Spin conditions in density-matrix bounds: FeO₂, (10e, 8o)

The model geometry, chosen for the triplet, is C2v, with these bond lengths in Å: each Fe–O 1.57. Angle: O1–Fe–O2 132°. H is the Coulomb Hamiltonian of 10 electrons in the 8 natural orbitals of a CASSCF/cc-pVDZ solution, averaged equally over ³B₁ and ⁵B₂, with 16 inner orbitals (8 a₁, 3 b₁, 5 b₂) kept full. This finite model is defined by its integrals in double precision, and its lower bounds say nothing about the continuum.

Orbitals (C2v labels; main atomic weights):
1 (a₁): σ(Fe–O); O 2p 73%, Fe 3d 24%
2 (a₂): π(Fe–O); O 2p 61%, Fe 3d 39%
3 (b₂): σ(Fe–O); O 2p 50%, Fe 3d 49%
4 (a₁): Fe 3d
5 (a₁): σ*(Fe–O); Fe 3d 69%, O 2p 21%
6 (b₁): Fe 3d
7 (a₂): π*(Fe–O); Fe 3d 60%, O 2p 38%
8 (b₂): σ*(Fe–O); O 2p 49%, Fe 3d 47%

The determinant Φ with occupations |22221100⟩ and unpaired spins up lies at −1411.8647 hartree. E is H's lowest triplet eigenvalue, in millihartree (mEh) from there, and −E will be called the correlation energy. How much does each way of imposing the spin tighten the lower bound, and can the bounds order the triplet and the quintet of this H?

Energy bounds are rounded outwards (lower ones down, upper ones up). The gaps and percentages that follow come from the printed numbers.

⟨H⟩ is linear in the one- and two-electron density matrices (the moments), so its minimum under conditions that every state obeys is a lower bound, here certified in interval arithmetic. The minimizing moments are called the optimum. With annihilators a, occupations n = a†a and their total N, ⟨B†B⟩ ≥ 0 for any linear combination B of monomials aa (D), a†a† (Q) or a†a (G). For aaa (T1) or a†aa (T2), the three-electron terms cancel in ⟨B†B + BB†⟩ ≥ 0. T2′ is ⟨B†B + CC†⟩ ≥ 0, where C is of type a†aa and B adds single annihilators to it.

Full CI (378 ³B₁ functions) gives a state Ψ with the leading weights |22221100⟩ 0.836, |21121111⟩ 0.035, |20221120⟩ 0.027, |21221110⟩ 0.020, |22021102⟩ 0.019, |22121101⟩ 0.015 and occupations 1.974, 1.861, 1.882, 1.976, 1.025, 0.997, 0.156, 0.130. Another triplet lies only about 4.6 mEh higher, so an optimum may resemble a mixture of states more than Ψ. Ψ proves E ≤ −165.57 and is numerically exact, so a lower bound's gap to that is its own slack. The lowest singlet (¹A₁, led by |22220200⟩ 0.618, |22211200⟩ 0.130) is at most −114.4, the lowest quintet (⁵B₂, led by |22211110⟩ 0.864, |22111111⟩ 0.051) is at most −172.79 and the lowest septet (⁷A₂, led by |21211111⟩ 0.960, |21111112⟩ 0.029) is at most −22.3.

With only ⟨X(N − 10)⟩ = 0, for X = 1 or a†a, every spin is admitted, so the quintet caps the bound at −172.79. ⟨X(S_z − 1)⟩ = 0 admits every S ≥ 1, so the quintet caps that bound at −172.79. ⟨S²⟩ = 2 on spin-averaged moments admits mixtures, such as 2/3 singlet and 1/3 quintet (2/3×0 + 1/3×6 = 2). Those trial states give 2/3×(−114.4) + 1/3×(−172.79) ≈ −133.9, which is above E, so this mixture does no harm. One can also fix ⟨S²⟩ together with any S_z of the triplet. In the top component, S_z = 1, which is Ψ's and has 6 ↑ and 4 ↓ electrons, ⟨S₋S₊⟩ = 2 − 1×2 = 0, so ⟨XS₊⟩ = 0 as well.

Lower bounds on E, with gaps over the correlation energy (– was not run):
imposed | moments | DQG | DQG+T1 | DQG+T1+T2′ | seconds | ⟨S²⟩ at DQG
no spin | 319 | −217.2 (31%) | −210.5 (27%) | −184.78 (12%) | 0.09/0.2/1.2 | 3.93
S², averaged | 319 | −208.3 (26%) | −203.0 (23%) | −173.95 (5.1%) | 0.08/0.2/1.2 | 2.00
S_z = 1 alone | 804 | −209.0 (26%) | −196.4 (19%) | – | 0.4/0.7 | 4.61
S², S_z = 0 | 804 | −204.6 (24%) | −198.0 (20%) | – | 0.4/0.8 | 2.00
S², S_z = 1, S₊ | 804 | −188.5 (14%) | −181.16 (9.4%) | −169.73 (2.5%) | 0.5/0.9/6.1 | 2.00

The top component closes 46% of the averaged DQG gap.

With S_z = 1 alone, the DQG optimum breaks ⟨XS₊⟩ = 0 for X = a†₇↓a₇↑.
term of XS₊ | Ψ | that optimum
a†₁↑a†₇↓a₇↑a₁↓ | 0.001 | 0.000
a†₂↑a†₇↓a₇↑a₂↓ | −0.018 | −0.004
a†₃↑a†₇↓a₇↑a₃↓ | 0.005 | 0.018
a†₄↑a†₇↓a₇↑a₄↓ | −0.001 | 0.155
a†₅↑a†₇↓a₇↑a₅↓ | −0.001 | 0.157
a†₆↑a†₇↓a₇↑a₆↓ | 0.000 | 0.157
n₇↓ − n₇↑n₇↓ | 0.021 | 0.185
a†₇↓a†₈↑a₈↓a₇↑ | −0.006 | 0.001
sum | 0.001 (0 before rounding) | 0.669

Even in the top component, the DQG optimum violates T1, for example on orbitals 4, 6 [Fe 3d]. For B = a₆↓a₆↑a₄↓ (braces are anticommutators), {B†, B} = n₄↓n₆↑n₆↓ + (1−n₄↓)(1−n₆↑)(1−n₆↓) = 1 − n₄↓ − n₆↑ − n₆↓ + n₄↓n₆↑ + n₄↓n₆↓ + n₆↑n₆↓ has the mean 0.002 in Ψ, but −0.010 in that optimum. Alone, this inequality gives E ≥ −188.3, closing 0.9% of the gap.

There too, the DQG optimum violates T2, for example on orbitals 2 [π(Fe–O)], 3 [σ(Fe–O)], 4, 6 [Fe 3d] and 7 [π*(Fe–O)]. Take B₁ = a†₄↑a₇↓a₃↑ and B₂ = a†₆↓a₇↓a₂↓.
rounded mean of | Ψ | DQG
{B₁†, B₁} = n₃↑(1−n₄↑)n₇↓ + (1−n₃↑)n₄↑(1−n₇↓) = n₄↑ − n₃↑n₄↑ + n₃↑n₇↓ − n₄↑n₇↓ | 0.039 | 0.046
{B₂†, B₂} = n₂↓(1−n₆↓)n₇↓ + (1−n₂↓)n₆↓(1−n₇↓) | 0.014 | 0.001
{B₁†, B₂} = −[n₇↓ + (1−n₇↓)]a†₃↑a†₆↓a₄↑a₂↓ = −a†₃↑a†₆↓a₄↑a₂↓ | 0.000 | 0.024
In the last column the cross term's size exceeds the Cauchy–Schwarz limit √(0.046×0.001) = 0.007. For B = B₁ − 2B₂, ⟨B†B + BB†⟩ = 0.046 + 4×0.001 − 4×0.024 = −0.046, against 0.095 in Ψ. Alone, this 2×2 block gains next to nothing.

With averaged moments, the DQG optimum violates T1, for example on orbitals 1 [σ(Fe–O)] and 5 [σ*(Fe–O)]. For B = a₅↓a₅↑a₁↑, {B†, B} = n₁↑n₅↑n₅↓ + (1−n₁↑)(1−n₅↑)(1−n₅↓) = 1 − n₁↑ − n₅↑ − n₅↓ + n₁↑n₅↑ + n₁↑n₅↓ + n₅↑n₅↓ has the mean 0.014 in the averaged Ψ, but −0.016 in that optimum.

The quintet is bounded with averaged moments and ⟨S²⟩ = 6. With the top component's bounds and the two trial energies, that encloses its height above the triplet.
conditions | quintet ≥ | at least | at most
DQG | −206.2 | −206.2 − (−165.57) = −40.63 | −172.79 − (−188.5) = 15.71
DQG+T1 | −196.3 | −196.3 − (−165.57) = −30.73 | −172.79 − (−181.16) = 8.37
DQG+T1+T2′ | −180.48 | −180.48 − (−165.57) = −14.91 | −172.79 − (−169.73) = −3.06
DQG+T1+T2′ proves that the quintet is the lower of the two in these orbitals.